Free energy of the three-state Potts antiferromagnet on a two-dimensional net with coordination 3 and 4

The infinite net has sites A, B, C and D in each cell (x,y). The bonds are A–C, A–D, A–D(0,−1), B–C, B–C(1,0), B–C(0,−1), B–D and their translates, where a bare letter means cell 0. Each site has one of the colours a, b, c, and δᵢⱼ is 1 for equal colours and 0 otherwise. The Boltzmann weight has a factor (2/5)^δᵢⱼ for each bond. Z sums these weights on a box of N sites with free boundaries. Bound p = lim (ln Z)/N, which is −βf per site.

Bounds are rounded outwards (lower ones down, upper ones up). Gaps and percentages come from the printed numbers.

Give the states a, b, c independent probabilities (1/6, 5/12, 5/12) on A; (1/9, 4/9, 4/9) on B; (3/5, 1/5, 1/5) on C; (1/2, 1/4, 1/4) on D. By Gibbs–Bogoliubov, p is at least any state's entropy plus its mean log weight, here 0.9958 + (67/144) ln(2/5), so p ≥ 0.5694.

Order the sites by y, then x, then letter, and write the weight as a product of one factor W per site, which depends on that site and on a few earlier ones, its shield. Summing over the last site turns its W into a number R(shield), and so on backwards, so each site multiplies Z by between min R and max R. Moving a positive factor from some sites in one W to their translates in another leaves p unchanged, and can make R more even. Each site is numbered 0, and its shield 1, 2, … is the first k of its list, but always includes those before the semicolon, with which it interacts.
A: D(0,−1); B(−1,0), C(0,−1), C(−1,0), C(1,−1), D(1,−1), D(−1,0), C(2,−1)
B: C(0,−1); A, B(−1,0), C(1,−1), D(1,−1), C(−1,0), C(2,−1), D(2,−1)
C: B, A, B(−1,0); C(−1,0), C(1,−1), D(−1,0), D(1,−1), C(−2,0)
D: B, A; C, C(−1,0), D(−1,0), C(−2,0), C(1,−1), D(1,−1)
Shield states are listed up to permuting the colours.

With nothing moved, only the sites that interact with site 0 matter.
A: W = (2/5)^δ₀₁, and R = 2/5 + 2 = 12/5 always.
B: W = (2/5)^δ₀₁, and R = 2/5 + 2 = 12/5 always.
C: W = (2/5)^(δ₀₁ + δ₀₂ + δ₀₃), so R(aaa) = 8/125 + 2 = 258/125, R(aab) = R(aba) = R(abb) = 4/25 + 2/5 + 1 = 39/25, R(abc) = 3×2/5 = 6/5.
D: W = (2/5)^(δ₀₁ + δ₀₂), so R(aa) = 4/25 + 2 = 54/25, R(ab) = 2×2/5 + 1 = 9/5.
Hence 12/5 × 12/5 × 6/5 × 9/5 ≤ e^(4p) ≤ 12/5 × 12/5 × 258/125 × 54/25, and 0.630 ≤ p ≤ 0.812.

At k = 2, move factors from 2,3 of C to 0,2 of A and 1,2 of D to 0,2 of B.
A: W = (2/5)^δ₀₁ · (4/3)^δ₀₂, so R(aa) = 8/15 + 2 = 38/15, R(ab) = 2/5 + 4/3 + 1 = 41/15.
B: W = (2/5)^δ₀₁ · (6/5)^δ₀₂, so R(aa) = 12/25 + 2 = 62/25, R(ab) = 2/5 + 6/5 + 1 = 13/5.
C: W = (2/5)^(δ₀₁ + δ₀₂ + δ₀₃) · (3/4)^δ₂₃, so R(aaa) = 6/125 + 2×3/4 = 387/250, R(aab) = R(aba) = 4/25 + 2/5 + 1 = 39/25, R(abb) = 3/10 + 3/25 + 3/4 = 117/100, R(abc) = 3×2/5 = 6/5.
D: W = (2/5)^(δ₀₁ + δ₀₂) · (5/6)^δ₁₂, and R = 2/15 + 2×5/6 = 9/5 always.
Hence 38/15 × 62/25 × 117/100 × 9/5 ≤ e^(4p) ≤ 41/15 × 13/5 × 39/25 × 9/5, and 0.645 ≤ p ≤ 0.749.

At k = 3, move factors from 1,2 of B to 3,0 of A; 2,3 of C to 0,2 of A; 1,2 of C to 0,2 of B; 1,3 of C to 0,3 of B; 1,2 of D to 0,2 of B and 1,3 of B to 3,2 of A.
A: W = (2/5)^δ₀₁ · (10/11)^δ₀₃ · (6/5)^δ₀₂ · (29/30)^δ₂₃, so R(aaa) = 0.4218 + 2×0.9667 ≈ 2.355, R(aab) = 0.480 + 0.909 + 1 = 2.389, R(aba) = 0.364 + 1.200 + 1 = 2.564, R(abb) = 0.3867 + 1.0545 + 0.9667 ≈ 2.408, R(abc) = 0.400 + 1.200 + 0.909 = 2.509.
B: W = (2/5)^δ₀₁ · (11/10)^δ₁₂ · (6/5)^(2δ₀₂ + δ₀₃) · (30/29)^δ₁₃, so R(aaa) = 0.7865 + 2×1.1379 ≈ 3.062, R(aab) = 0.634 + 1.320 + 1.100 = 3.054, R(aba) = 0.497 + 1.490 + 1.034 = 3.021, R(abb) = 0.400 + 1.728 + 1 = 3.128, R(abc) = 0.400 + 1.440 + 1.200 = 3.040.
C: W = (2/5)^(δ₀₁ + δ₀₂ + δ₀₃) · (5/6)^(δ₁₂ + δ₁₃ + δ₂₃), so R(aaa) = 1/27 + 2×125/216 = 43/36, R(aab) = R(aba) = R(abb) = 2/15 + 1/3 + 5/6 = 13/10, R(abc) = 3×2/5 = 6/5.
D: W = (2/5)^(δ₀₁ + δ₀₂) · (5/6)^δ₁₂, and R = 2/15 + 2×5/6 = 9/5 always.
Hence, rounding outwards, 2.355 × 3.020 × 43/36 × 9/5 ≤ e^(4p) ≤ 2.564 × 3.128 × 13/10 × 9/5, and 0.681 ≤ p ≤ 0.734.

At k = 5, move factors from 1,2 of A to 5,0 of B; 1,2 of B to 3,0 of A; 2,3 of B to 0,2 of A; 1,3 of B to 4,0 of B; 2,3 of C to 0,2 of A; 1,2 of C to 0,2 of B; 1,3 of C to 0,3 of B and 1,2 of D to 0,2 of B.
A: W = (2/5)^δ₀₁ · (20/19)^δ₁₂ · (10/11)^δ₀₃ · (39/38)^δ₀₂ · (6/5)^δ₀₂. The 41 sums run from R(abbaa) = 0.400 + 1.120 + 1 = 2.520 to R(abaaa) = 0.3636 + 1.2316 + 1 ≈ 2.595.
B: W = (2/5)^δ₀₁ · (19/20)^δ₀₅ · (11/10)^δ₁₂ · (38/39)^δ₂₃ · (21/22)^(δ₀₄ − δ₁₃) · (6/5)^(2δ₀₂ + δ₀₃). The 41 sums run from R(abbbb) = 0.390 + 1.527 + 0.974 = 2.891 to R(abaaa) = 0.4560 + 1.5086 + 1.0476 ≈ 3.012.
C: W = (2/5)^(δ₀₁ + δ₀₂ + δ₀₃) · (5/6)^(δ₁₂ + δ₁₃ + δ₂₃), so R(aaaaa) = R(aaaab) = R(aaaba) = R(aaabb) = R(aaabc) = 1/27 + 2×125/216 = 43/36, R(abcaa) = R(abcab) = R(abcac) = R(abcba) = R(abcbb) = R(abcbc) = R(abcca) = R(abccb) = R(abccc) = 3×2/5 = 6/5, and otherwise R = 13/10.
D: W = (2/5)^(δ₀₁ + δ₀₂) · (5/6)^δ₁₂, and R = 2/15 + 2×5/6 = 9/5 always.
Hence, rounding outwards, 2.519 × 2.890 × 43/36 × 9/5 ≤ e^(4p) ≤ 2.596 × 3.013 × 13/10 × 9/5, and 0.687 ≤ p ≤ 0.727.

Next, arbitrary moved factors are optimized for each side separately, the lower one by a local search. The upper bound is then the Markov entropy decomposition, which replaces the entropy per site by that of a site given its shield. Gaps are relative to Δ = p − 0.5641, the gain over uniformly random states, which is 0.147 at the midpoint of the best bounds.
k | shield states | p ≥ | p ≤ | gap/Δ | time
1 | 9 | 0.643 | 0.812 | 115% | 0.1 s
2 | 11 | 0.668 | 0.748 | 54% | 0.2 s
3 | 20 | 0.701 | 0.719 | 12% | 0.2 s
4 | 56 | 0.701 | 0.716 | 10% | 0.3 s
5 | 164 | 0.7085 | 0.7125 | 2.7% | 0.4 s
6 | 488 | 0.7098 | 0.7116 | 1.2% | 2 s
7 | 1,460 | 0.7100 | 0.7113 | 0.88% | 11 s
8 | 4,376 | 0.71049 | 0.71096 | 0.32% | 13 s

The Bethe approximation, 0.7081, lies 1.6% of Δ below the best lower bound. At k = 6, the upper bound is 0.812 with nothing moved, no better with one-site factors, 0.7177 with pairs, 0.7117 with triples and 0.7116 with four-site factors, as with all factors.

The local distribution that attains the k = 8 upper bound has, uncertified, ⟨δᵢⱼ⟩ = 0.160, against 0.266 in the product state. With the weight (2/5)^(δᵢⱼ) changed to w^(δᵢⱼ), w = 8/21 gives p ≤ 0.69761 and w = 21/50 gives p ≤ 0.72497. As p is convex in ln w, with slope (7/4)⟨δᵢⱼ⟩, chords to p ≥ 0.71049 prove 0.150 ≤ ⟨δᵢⱼ⟩ ≤ 0.170, averaged over bonds. For the entropy s = p − (7/4)⟨δᵢⱼ⟩ ln(2/5) that means 0.951 ≤ s ≤ 0.984, out of ln 3 = 1.099.